A moment bootstrap for the Kondo lattice model on the two-leg ladder at n = 1

Spin-½ electrons move on an infinite one-dimensional lattice with sites A and B in each cell. Each site i also has a localized spin ½, labelled i′. Each cell's bonds, with the far end's cell offset in brackets, are of two types:
  α (legs): A–A(1), B–B(1), with t = 1
  β (rungs): A–B, with t = 1.5
Each site has three bonds.

  H = −Σ_bonds t T_ij + Σ_sites J_K S_i·S_i′,

with T_ij = Σ_σ (c†_iσ c_jσ + h.c.), q_i = n_i − 1 and S_i the spin at i. Here J_K = 2. There is n = 1 electron per site, and e is the ground-state energy per site. Which families of operators raise the lower bound on e most?

Bounds on e are rounded outwards (lower ones down, upper ones up). Gaps and percentages come from the rounded bounds.

For any operators O_a, the matrix ⟨O_a† O_b⟩ is positive semidefinite. The expectation values (moments) of a ground state averaged over the symmetries of H, particle–hole included, obey this. So the least energy of all symmetric moments that do, and that have the given density, is a lower bound, which a sum of squares certifies. Sites are named by position, so B1 is site B of cell 1. The equation of motion
  [c↑(A1), H] = −[c↑(A0) + c↑(A2)] − 1.5 c↑(B1) + (S(A1′)·σ c(A1))↑
suggests which O to try, with σ the Pauli matrices.

Positive density matrices on single bonds, kept throughout, give e ≥ −3.64467. At that optimum the amplitudes g = ⟨c†_i↑ c_j↑⟩ around the unprimed orbital of a site have Σg² = 3 × 0.4732² ≈ 0.672, above Pauli's limit ⟨n↑⟩(1 − ⟨n↑⟩) = 0.500 × 0.500 ≈ 0.250. Operators are taken from windows: those of radius 0 to 2, counted in bonds, around the sites A0 A1 hold 2, 6 and 10 sites. Taking as O every c_i and c†_i in the largest window gives −2.88761. That optimum has Σg² = 3 × 0.2416² ≈ 0.175. The orbital is empty, spin up, spin down or doubly occupied with probabilities 0.080, 0.420, 0.420 and 0.080, for which Cauchy–Schwarz allows 0.420(√0.080 + √0.080)² ≈ 0.134, so no state has these moments. Adding b_iσ = (2n_i,−σ − 1)c_iσ and S_i′ c_i gives −2.25970. With windows of radius 0, 1 and 2 this bound is −3.64467, −2.31505 and −2.25970.

Upper bounds come from trial states. Uncorrelated sites, filled at random so as to minimize just the on-site terms, have energy −1.5. A Fermi sea among frozen local spins (hardly any net spin) gives e ≤ −1.79622. Matrix-product states of bond dimension 16, 40 and 100 give e ≤ −2.13165, −2.16645 and −2.17302. A gap is the distance from a lower bound to −2.17302, relative to the energy −1.5 + 2.17302 = 0.67302 gained over the uncorrelated sites.

Each round now tries every remaining family and keeps the best. One-site operators fill the window of radius 2, and the others that of radius 1, which has 6 bonds. Here a pair i, j is a bond; a triple i, j, k is any three connected sites; l is two bonds from i. Adjoints and all spin components are included, and an index may be primed. A ground state also has ⟨[H, O]⟩ = 0, which is tried for number-conserving O of low degree whose equation needs no new moments. Each entry is the rise of the rounded lower bound, in percent of the distance 0.08668 from −2.25970 to the upper bound, and 0 stands for anything under 0.05.
family | new moments at first | round 1 | round 2 | round 3 | round 4 | round 5 | round 6
{n_i, n_i², S_i S_i′, S_i, c†_i c_j} | 123 | 0 | 0.4 | 0 | 0.1 | 0.9 | 0.2
{c_i c_i, c_i c_j} | 22 | 0 | 0 | 0 | 0 | 0.8 | 0
q_i c_j | 39 | 0.3 | 2.3 | 0.7 | 0.4 | 2.8 | kept
S_i c_j | 146 | 25.4 | kept | kept | kept | kept | kept
c†_i c_j c_j | 38 | 0.3 | 2.3 | 0.6 | 0.4 | 1.6 | 1.6
q_i q_j | 8 | 0 | 0 | 0 | 0 | 0 | 0
S_i b_j | 146 | 12.4 | 5.5 | 5.1 | kept | kept | kept
c†_i c_j c_k | 299 | 0 | 6.6 | 4.4 | 3.8 | kept | kept
c†_i c_l | 36 | 0 | 0 | 0 | 0 | 0 | 0
c_i c_l | 20 | 0 | 0 | 0 | 0 | 0 | 0
S_i c_l | 226 | 9.8 | 18.2 | kept | kept | kept | kept
⟨[H, O]⟩ = 0 | 0 | no equations | 0.1 | 0.1 | 0.1 | 1.4 | 0.8
Once S_i c_j is in, the gain from c†_i c_j c_k grows from 0% to 6.6%.

In the ladder each row adds to those above it. The last columns are some uncertified means at one optimum. Sums and limits use their unrounded values.
added | moments | largest matrix | seconds for this solve alone | lower bound | gap | S_i·S_i′ | T_ij on α | T_ij on β | Σg² | its Cauchy–Schwarz limit
bonds only | 48 | 10 | <0.1 | −3.64467 | 219% | −0.166 | 1.893 | 1.893 | 0.672 | 0.248
c_i | 52 | 10 | <0.1 | −2.88761 | 106% | −0.598 | 0.966 | 0.966 | 0.175 | 0.134
{b_i, S_i′ c_i} | 76 | 30 | <0.1 | −2.25970 | 13% | −0.500 | 0.581 | 0.905 | 0.093 | 0.168
S_i c_j | 222 | 54 | 0.1 | −2.23770 | 9.6% | −0.475 | 0.598 | 0.921 | 0.098 | 0.190
S_i c_l | 466 | 78 | 0.4 | −2.22195 | 7.3% | −0.474 | 0.594 | 0.906 | 0.095 | 0.191
S_i b_j | 796 | 102 | 1 | −2.21755 | 6.6% | −0.471 | 0.595 | 0.906 | 0.096 | 0.194
c†_i c_j c_k | 1385 | 150 | 4 | −2.21423 | 6.1% | −0.468 | 0.596 | 0.909 | 0.096 | 0.195
q_i c_j | 1476 | 162 | 3 | −2.21184 | 5.8% | −0.467 | 0.596 | 0.910 | 0.096 | 0.195
c†_i c_j c_j | 1577 | 174 | 4 | −2.21047 | 5.6% | −0.467 | 0.596 | 0.909 | 0.096 | 0.195
all the others at once | 1701 | 174 | 6 | −2.20854 | 5.3% | −0.475 | 0.584 | 0.898 | 0.093 | 0.194
A spin with three neighbours has Σ_j S_i·S_j ≥ −1.25. In the row 'bonds only', the unprimed orbital of a site holds a spin with probability 0.546, which allows −0.683, yet the sum is −1.069. The later rows respect this to 0.01 on that orbital.

From the bound −2.21047 after round 6, leaving out {b_i, S_i′ c_i} costs 0.12066; c_i costs 0.06880; S_i c_j costs 0.01912; S_i c_l costs 0.01093; c†_i c_j c_k costs 0.00595; q_i c_j costs 0.00235; S_i b_j costs 0.00228; c†_i c_j c_j costs 0.00137.

The gap 0.03552 of the best bound splits among the terms of H by the difference of their uncertified means:
term | coefficient per site | mean in the bound | in the best trial state | part of the gap
S_i·S_i′ | 2 | −0.47543 | −0.48617 | −0.021
T_ij on α bonds | −1 | 0.58411 | 0.51296 | 0.071
T_ij on β bonds | −0.75 | 0.89809 | 0.91695 | −0.014

Result: −2.20854 ≤ e ≤ −2.17302, a gap of 5.3%. The best mean-field energy found, −1.79622, is too high by 0.37680 to 0.41232.